A one-dimensional cluster ABCD with contact forces

The real line holds one particle A of mass 1, one particle B of mass 1, one particle C of mass 1 and one particle D of mass 1. H = Σpᵢ²/2mᵢ + Σgᵢⱼδ(xᵢ − xⱼ) over six pairs (ħ = 1), where g(AB) = −1, g(AC) = −3, g(AD) = −2, g(BC) = −2, g(BD) = −3 and g(CD) = −1. Is ABCD stable, and where is the bottom E of its spectrum?

Decimal bounds, including those on the margin of stability, are rounded outwards (lower ones down, upper ones up). Percentages come from the printed bounds.

A pair of reduced mass μ has the cusp exp(−κ|x|), with κ = −μg: κ(AB) = 1 × 1/2 = 1/2, κ(AC) = 3 × 1/2 = 3/2, κ(AD) = 2 × 1/2 = 1, κ(BC) = 2 × 1/2 = 1, κ(BD) = 3 × 1/2 = 3/2 and κ(CD) = 1 × 1/2 = 1/2. So AB is bound at −½ × 1/2 × 1 = −1/4, AC is bound at −½ × 3/2 × 3 = −9/4, AD is bound at −½ × 1 × 2 = −1, BC is bound at −½ × 1 × 2 = −1, BD is bound at −½ × 3/2 × 3 = −9/4 and CD is bound at −½ × 1/2 × 1 = −1/4.

Hall–Post: the internal kinetic energy is the sum of the pairs' relative ones with weights (mᵢ + mⱼ)/4, and each weight divides that pair's energy. That gives E ≥ −(1/4)/(1/2) − (9/4)/(1/2) − 1/(1/2) − 1/(1/2) − (9/4)/(1/2) − (1/4)/(1/2) = −14.

Barta: E is at least the least Hψ/ψ of any positive ψ. The product ψ of the six cusps cancels every δ, and decays in each gap at the rate a = Σκ of the pairs spanning it. With vᵢ = −∂ᵢ ln ψ/mᵢ, the twelve orderings up to reflection have
ordering | a | v | Hψ/ψ = −Σ½mv² | probability
ABCD | 3, 5, 3 | −3, −2, 2, 3 | −13 | 3/47
ABDC | 3, 5, 3 | −3, −2, 2, 3 | −13 | 3/47
ACBD | 3, 3, 3 | −3, 0, 0, 3 | −9 | 5/47
ACDB | 3, 3, 3 | −3, 0, 0, 3 | −9 | 5/47
ADBC | 3, 4, 3 | −3, −1, 1, 3 | −10 | 15/188
ADCB | 3, 4, 3 | −3, −1, 1, 3 | −10 | 15/188
BACD | 3, 5, 3 | −3, −2, 2, 3 | −13 | 3/47
BADC | 3, 5, 3 | −3, −2, 2, 3 | −13 | 3/47
BCAD | 3, 4, 3 | −3, −1, 1, 3 | −10 | 15/188
BDAC | 3, 3, 3 | −3, 0, 0, 3 | −9 | 5/47
CABD | 3, 3, 3 | −3, 0, 0, 3 | −9 | 5/47
CBAD | 3, 4, 3 | −3, −1, 1, 3 | −10 | 15/188
The least value, in ABCD, ABDC, BACD and BADC, proves E ≥ −13. The probabilities go as 1/Πa, and averaging gives E ≤ −486/47 ≤ −10.3404.

The v need not be a gradient. Squaring ∂ᵢ + mᵢvᵢ proves E ≥ −max Σ½mv² whenever the separation speeds of two neighbours, before and after their exchange, add up to at least −2g: 2 for AB, 6 for AC, 4 for AD, 4 for BC, 6 for BD and 2 for CD. The optimum rounds to this, with v reversed and negated in mirror images.
ordering | v | Σ½mv²
ABCD | −2.76, −1.67, 1.68, 2.76 | 10.42325
ABDC | −2.69, −1.78, 1.78, 2.7 | 10.43145
ACBD | −3.22, −0.33, 0.32, 3.21 | 10.4419
ACDB | −3.23, −0.12, 0.12, 3.23 | 10.4473
ADBC | −2.99, −1.22, 1.22, 2.99 | 10.4285
ADCB | −3.11, −0.88, 0.88, 3.11 | 10.4465
BACD | −2.69, −1.78, 1.78, 2.7 | 10.43145
BADC | −2.76, −1.67, 1.68, 2.76 | 10.42325
BCAD | −2.99, −1.22, 1.22, 2.99 | 10.4285
BDAC | −3.22, −0.33, 0.32, 3.21 | 10.4419
CABD | −3.23, −0.12, 0.12, 3.23 | 10.4473
CBAD | −3.11, −0.88, 0.88, 3.11 | 10.4465
In BDAC, for instance, BD has 2.89 + 3.11 = 6 with DBAC, DA has 0.65 + 3.35 = 4 with BADC and AC has 2.89 + 3.11 = 6 with BDCA. Hence E ≥ −10.4473.

For an upper bound, let the rate in a gap depend freely on the two groups that it separates: a = 3 for A–BCD, 3 for B–ACD, 3 for C–ABD, 3 for D–ABC, 4.8 for AB–CD, 3.3 for AC–BD and 4.1 for AD–BC.
ordering | probability | v | Σ½mv² | contacts Σga
ABCD | 0.0690 | −3, −1.8, 1.8, 3 | 12.24 | −3 − 9.6 − 3 = −15.6
ABDC | 0.0690 | −3, −1.8, 1.8, 3 | 12.24 | −3 − 14.4 − 3 = −20.4
ACBD | 0.1003 | −3, −0.3, 0.3, 3 | 9.090 | −9 − 6.6 − 9 = −24.6
ACDB | 0.1003 | −3, −0.3, 0.3, 3 | 9.090 | −9 − 3.3 − 9 = −21.3
ADBC | 0.0807 | −3, −1.1, 1.1, 3 | 10.21 | −6 − 12.3 − 6 = −24.3
ADCB | 0.0807 | −3, −1.1, 1.1, 3 | 10.21 | −6 − 4.1 − 6 = −16.1
BACD | 0.0690 | −3, −1.8, 1.8, 3 | 12.24 | −3 − 14.4 − 3 = −20.4
BADC | 0.0690 | −3, −1.8, 1.8, 3 | 12.24 | −3 − 9.6 − 3 = −15.6
BCAD | 0.0807 | −3, −1.1, 1.1, 3 | 10.21 | −6 − 12.3 − 6 = −24.3
BDAC | 0.1003 | −3, −0.3, 0.3, 3 | 9.090 | −9 − 6.6 − 9 = −24.6
CABD | 0.1003 | −3, −0.3, 0.3, 3 | 9.090 | −9 − 3.3 − 9 = −21.3
CBAD | 0.0807 | −3, −1.1, 1.1, 3 | 10.21 | −6 − 4.1 − 6 = −16.1
The unrounded entries give E ≤ −10.3759, and sums of 3, 8 and 24 such functions give −10.3861, −10.4011 and −10.4058 (0.52 s).

Against E ≤ −10.4058, relative gaps are 35% for Hall–Post, 25% for Barta and 0.30% for the unrounded v, whose bound is −10.4371 (10 ms). Uncertified, the optimum's multipliers (and the trial state) give probability 0.094 (0.099) to BDAC, 0.094 (0.099) to ACBD and 0.094 (0.097) to CABD, the trial state's three likeliest orderings, while ⟨δ⟩ is 1.46 (1.48) for AB, 1.90 (1.89) for AC, 1.64 (1.64) for AD, 1.64 (1.63) for BC, 1.90 (1.89) for BD and 1.46 (1.48) for CD.

The same bound on the fragments gives thresholds of −9/2 for AC + BD, at least −4.3004 for A + BCD, at least −4.3004 for B + ACD, at least −4.3004 for C + ABD, at least −4.3004 for D + ABC, −2 for AD + BC and −1/2 for AB + CD. So ABCD is stable, by at least 5.9058 and at most 5.9371, against AC + BD.